Bounds on the magnetization of the site-dependent Hubbard model on the ladder with decorated rungs at n = 1

Spin-½ electrons move on an infinite one-dimensional lattice with sites A, B, C, D, E and F in each cell. Each cell's bonds, with the far end's cell offset in brackets, are of three types:
  α (legs): A–D, C–F, D–A(1), F–C(1), with t = 1
  β (rungs): A–B, B–C, with t = 1.5
  γ (rungs): D–E, E–F, with t = 1.5
Coordination numbers are 3 for A, C, D and F, and 2 for B and E.

  H = −Σ_bonds t T_ij + Σ_sites (U/2) q_i²,

with T_ij = Σ_σ (c†_iσ c_jσ + h.c.) and q_i = n_i − 1. Here U = 0 on A, C and E; U = 6 on B, D and F. There is n = 1 electron per site. Let m be twice the total Sᶻ per site, and e(m) the lowest energy per site at that m. How large can m be in a ground state, with and without a field term −b m?

Bounds are rounded outwards (lower ones down, upper ones up), the lines' intercepts down and trial values Φ up; a tiny safety margin can shift even round values. Percentages come from the printed numbers, and the percentage of saturation is rounded up.

Lower bounds come from Anderson's argument. In a symmetry-averaged state equivalent terms have equal means, so one cell of H − 2bSᶻ has the same mean as any cluster operator h with the same total coefficient for each type of term. That mean is at least the lowest level of h over all particle numbers. The equivalent sites are A ~ C and D ~ F. The coefficients are optimized on the sites A0 B0 D0 E0, and then on A0 B0 C0 D0 E0 F0 A1, there with T_ij and S_i·S_j allowed on further pairs (S_i the spin at i), in 3 s a point. Sites are named by position, so B1 is site B of cell 1. Upper bounds are from matrix-product states of bond dimension up to 56. The gap between the two is given relative to the energy 1.306 that the lowest trial state gains over uncorrelated sites, filled at random so as to minimize just the on-site terms. These have energy 0.

At m = 1/6, with sites numbered from 1 as listed, the coefficients on four sites, at b = 0.975, round to
  h = −4 T_13 − 3 T_12 − 3 T_34 + 3 q_2² + 6 q_3² − 3.9 Sᶻ_1 − 1.95 Sᶻ_2 − 3.9 Sᶻ_3 − 1.95 Sᶻ_4.
With 0, 1, 2, … electrons the lowest levels are about 9.00, −1.93, −7.24, −10.48, −10.790, −10.48, −7.24, −1.93, 9.00. The proved minimum gives e ≥ [−10.7902 + 0.975]/6 ≥ −1.636.

At m = 5/6, the coefficients on four sites, at b = 2.465, round to
  h = −4 T_13 − 3 T_12 − 3 T_34 + 3 q_2² + 6 q_3² − 9.86 Sᶻ_1 − 4.93 Sᶻ_2 − 9.86 Sᶻ_3 − 4.93 Sᶻ_4.
The levels are about 9.00, −4.78, −12.00, −14.33, −14.790, −14.33, −12.00, −4.78, 9.00. The proved minimum gives e ≥ [−14.7901 + 2.465 × 5]/6 ≥ −0.411.

The table's other lower bounds, including all those on 7 sites, come from separate certificates that are not shown. Unless stated otherwise, what follows uses the better lower bound in each row. Full polarization is m = 1. Each certificate holds at every m, as a line of slope b below e(m).
m | lower bound, 4 sites | lower bound, 7 sites | upper bound | gap | the better bound's line
0 | −1.776 | −1.395 | −1.306 | 6.8% | −1.395
1/6 | −1.636 | −1.339 | −1.219 | 9.2% | −1.486 + 0.882m
1/3 | −1.474 | −1.169 | −1.040 | 9.9% | −1.571 + 1.204m
1/2 | −1.233 | −0.956 | −0.853 | 7.9% | −1.617 + 1.322m
2/3 | −0.822 | −0.730 | −0.643 | 6.7% | −1.66 + 1.394m
5/6 | −0.411 | −0.389 | −0.358 | 2.4% | −2.332 + 2.331m
The fully polarized state is a single product state, with e(1) = 0 exactly.

Without a field, no line may lie above a trial energy at the ground state's m. Here the state with m = 0 reaches −1.306, so m ≤ (−1.306 + 1.486)/0.882 ≤ 0.21. That is 21% of saturation at most. By convexity and spin reversal e(0) is the minimum, so full polarization costs at least 0.000 + 1.306 = 1.306 and at most 0.000 + 1.395 = 1.395 per site. To beat the state with m = 5/6, saturation needs b ≥ (0.000 + 0.358)/(1/6) ≥ 2.148.

In a field, m minimizes e − bm. A line a + sm and a trial value Φ of e − bm then require a + (s − b)m ≤ Φ.
  At b = 0.5 the state with m = 0 reaches −1.306, so m ≤ (−1.306 + 1.571)/(1.204 − 0.5) ≤ 0.38.
  At b = 0.9 the state with m = 1/6 reaches −1.369, so m ≤ (−1.369 + 1.617)/(1.322 − 0.9) ≤ 0.59.
  At b = 1.4 the state with m = 2/3 reaches −1.576, so m ≥ (−1.576 + 1.486)/(0.882 − 1.4) ≥ 0.17 and m ≤ (−1.576 + 2.332)/(2.331 − 1.4) ≤ 0.82.
  At b = 1.9 the state with m = 5/6 reaches −1.941, so m ≥ (−1.941 + 1.617)/(1.322 − 1.9) ≥ 0.56 and m ≤ (−1.941 + 2.332)/(2.331 − 1.9) ≤ 0.91.

Convexity also brackets the field that holds a given m between chords (lower limits under 0.01 are left out):
  m = 1/6: b ≤ (−0.643 + 1.339)/0.5 ≤ 1.40
  m = 1/3: b ≥ (−1.169 + 1.306)/(1/3) ≥ 0.41 and b ≤ (−0.643 + 1.169)/(1/3) ≤ 1.58
  m = 1/2: b ≥ (−0.956 + 1.219)/(1/3) ≥ 0.78 and b ≤ (−0.358 + 0.956)/(1/3) ≤ 1.80
  m = 2/3: b ≥ (−0.730 + 1.219)/0.5 ≥ 0.97 and b ≤ (0.000 + 0.730)/(1/3) ≤ 2.19
  m = 5/6: b ≥ (−0.389 + 0.643)/(1/6) ≥ 1.52 and b ≤ (0.000 + 0.389)/(1/6) ≤ 2.34